Bounds on the magnetization curve of the mixed-spin (1, 1/2) Heisenberg antiferromagnet on a modulated hyperkagome lattice, J = (1, 1/4, 3/4)

Spins 1 (A sites) and 1/2 (B sites) sit on an infinite hyperkagome lattice with a periodic pattern of couplings. Its 3D cell has six sites (A1, A2, B1 to B4), and B4(0,0,−1) is B4 shifted by (0,0,−1) cells. Each cell's twelve bonds form three symmetry classes:
class 1, J₁ = 1: A1–B2, A1–B4(0,0,−1), A2–B1, A2–B3 (making three-site paths)
class 2, J₂ = 1/4: A1–B1, A1–B3(−1,0,−1), A2–B2(0,−1,0), A2–B4 (making three-site paths)
class 3, J₃ = 3/4: B1–B2, B1–B4, B2–B3(0,1,0), B3–B4(1,0,0) (making chains)
H = Σ J Sᵢ·Sⱼ − h Σ Sᶻᵢ counts each bond once, with ħ = 1. Bound the ground-state energy per site e at every h ≥ 0, and the field h* at which all spins become polarized.

Decimal bounds and ranges are rounded outwards (lower ends down, upper ends up). Gaps come from the rounded bounds.

Let c₁, c₂, c₃ be the mean of ⟨S·S⟩ over each class, and m that of ⟨Sᶻ⟩, which by site letter is m = (1/3)m(A) + (2/3)m(B). Then e = (2/3)c₁ + (1/6)c₂ + (1/2)c₃ − hm. A piece with total spin T has Tᶻ ≤ T, so any rising line under its levels, plotted against T, is an operator inequality in Tᶻ. Averaged over the piece's symmetry copies, it holds for these means in any state. S₁, S₂, … are a piece's spins as listed, and a sum of spins shares its letter with its quantum number.

The bond B2–A1 has levels −1, 1/2 at T = 1/2, 3/2, so c₁ ≥ max[−1, (3/2)m(A) + (3/2)m(B) − 7/4].
The bond B1–A1 likewise gives c₂ ≥ max[−1, (3/2)m(A) + (3/2)m(B) − 7/4].
The bond B1–B2 has levels −3/4, 1/4 at T = 0, 1, so c₃ ≥ max[−3/4, 2m(B) − 3/4].
(a) On the tailed triangle {A1, B4(0,0,−1), B1, B2}, K = S₃+S₄, L = S₂+K and T = S₁+L give 2S₁·L + 3S₃·S₄ = T(T+1) − L(L+1) + (3/2)K(K+1) − 17/4. Its lowest level for each T is −17/4, −5/4, 15/4 at T = 1/2, 3/2, 5/2, and Tᶻ averages to m(A) + 3m(B). So
  4c₁ + 2c₂ + 3c₃ ≥ max[−17/4, 3m(A) + 9m(B) − 23/4, 5m(A) + 15m(B) − 35/4].
(b) On the three-arm star {B1, B2, B4, A2}, K = S₂+S₃+S₄ and T = S₁+K give S₁·K = (1/2)T(T+1) − (1/2)K(K+1) − 3/8. Its lowest level for each T is −1, −3/2, 1 at T = 1/2, 3/2, 5/2, and Tᶻ averages to m(A) + 3m(B). So
  c₁ + 2c₃ ≥ max[−3/2, (5/2)m(A) + (15/2)m(B) − 21/4].
(c) On the triangle {B1, B2, A1}, T = S₁+S₂+S₃ gives S₁·S₂ + S₁·S₃ + S₂·S₃ = (1/2)T(T+1) − 7/4. Its lowest level for each T is −7/4, −3/4, 5/4 at T = 0, 1, 2, and Tᶻ averages to m(A) + 2m(B). So
  c₁ + c₂ + c₃ ≥ max[−7/4, m(A) + 2m(B) − 7/4, 2m(A) + 4m(B) − 11/4].

Minimizing e under these, with c₁ ≤ 1/2, c₂ ≤ 1/2, c₃ ≤ 1/4, |m(A)| ≤ 1 and |m(B)| ≤ 1/2, gives a broken line:
h | optimal c₁, c₂, c₃ | optimal m(A), m(B) | e ≥
0 to 3/2 | −1, 1/4, −1/4 | 1/2, 0 | −3/4 − (1/6)h
3/2 to 5/3 | −1, 1/2, −1/4 | 5/12, 1/12 | −17/24 − (7/36)h
5/3 to 9/5 | −1/2, 1/2, −1/2 | 17/24, 1/8 | −1/2 − (23/72)h
9/5 to 3 | −1/4, 1/4, −5/8 | 15/16, 1/16 | −7/16 − (17/48)h
3 to 19/6 | −1/4, 1/4, −1/4 | 3/4, 1/4 | −1/4 − (5/12)h
above 19/6 | 1/2, 1/2, 1/4 | 1, 1/2 | 13/24 − (2/3)h
As e is concave in h, and its slope is at least −2/3, only the corners need proof, each by a positive combination of the inequalities. For example:
  h = 0: e = (5/24)c₁ + (1/12)(4c₁ + 2c₂ + 3c₃) + (1/8)(c₁ + 2c₃) ≥ −5/24 − 17/48 − 3/16 = −3/4
  h = 9/5: e = (7/60)(2c₁ − 3m(A) − 3m(B)) + (1/20)(c₃ − 2m(B)) + (1/12)(4c₁ + 2c₂ + 3c₃ − 3m(A) − 9m(B)) + (1/10)(c₁ + 2c₃) ≥ −49/120 − 3/80 − 23/48 − 3/20 = −43/40
  h = 19/6: e = (17/72)(2c₁ − 3m(A) − 3m(B)) + (23/72)(c₃ − 2m(B)) + (1/72)(4c₁ + 2c₂ + 3c₃ − 5m(A) − 15m(B)) + (5/36)(c₁ + c₂ + c₃ − 2m(A) − 4m(B)) ≥ −119/144 − 23/96 − 35/288 − 55/144 = −113/72

Trial states give upper bounds. In the cone state the spins have azimuth 0° at A1, 180° at A2, 0° at B1, 180° at B2, 0° at B3, 180° at B4 in every cell, and one polar angle θ. So e ≤ −(3/8) sin²θ + (13/24) cos²θ − (2/3)h cos θ, which is least at cos θ = (4/11)h, up to 1.
State 1 has A1, B1 and B3 down and the rest up: c₁ = −1/2, c₂ = 1/2, c₃ = −1/4 and m = 0, so e ≤ −3/8.
State 2 has all spins up: c₁ = 1/2, c₂ = 1/2, c₃ = 1/4 and m = 2/3, so e ≤ 13/24 − (2/3)h.

The pieces are added one at a time below. Gaps are relative to 0.375, the size of the trial energy at h = 0. The last column is what the inequalities allow once e is at most the trial energy, before that is rounded.
h | e ≥ from bonds | with (a) | with (b) | with (c) | e ≤ | gap | m over its saturated value
0 | −1.209 | −0.792 | −0.750 | −0.750 | −0.375 (state 1) | 100% | ≤ 0.57
0.5 | −1.292 | −0.889 | −0.834 | −0.834 | −0.405 (cone) | 114% | ≤ 0.66
1 | −1.375 | −0.987 | −0.917 | −0.917 | −0.496 (cone) | 112% | ≤ 0.75
1.5 | −1.459 | −1.084 | −1.000 | −1.000 | −0.647 (cone) | 94% | ≤ 0.83
2 | −1.542 | −1.181 | −1.148 | −1.146 | −0.859 (cone) | 77% | 0.08 to 0.92
2.5 | −1.625 | −1.334 | −1.330 | −1.323 | −1.132 (cone) | 51% | 0.22 to 0.99
3 | −1.709 | −1.542 | −1.542 | −1.500 | −1.458 (state 2) | 11% | 0.47 to 1.00

Above h = 19/6 the lower bound equals the polarized state's energy, so h* ≤ 19/6. The cone is lower than that state up to h = 11/4. Small tilts εu, with u = 2, −2, 5, −5, 5, −5 on A1, A2, B1, B2, B3, B4, do better. As Σ(uᵢ − uⱼ)² is 196, 36 and 400 by class, they change a cell's energy by ε²/2 times hΣSᵢuᵢ² − ΣJSᵢSⱼ(uᵢ − uⱼ)² = 58h − 355/2, which is negative for h < 355/116. So 3.060 ≤ h* ≤ 3.167.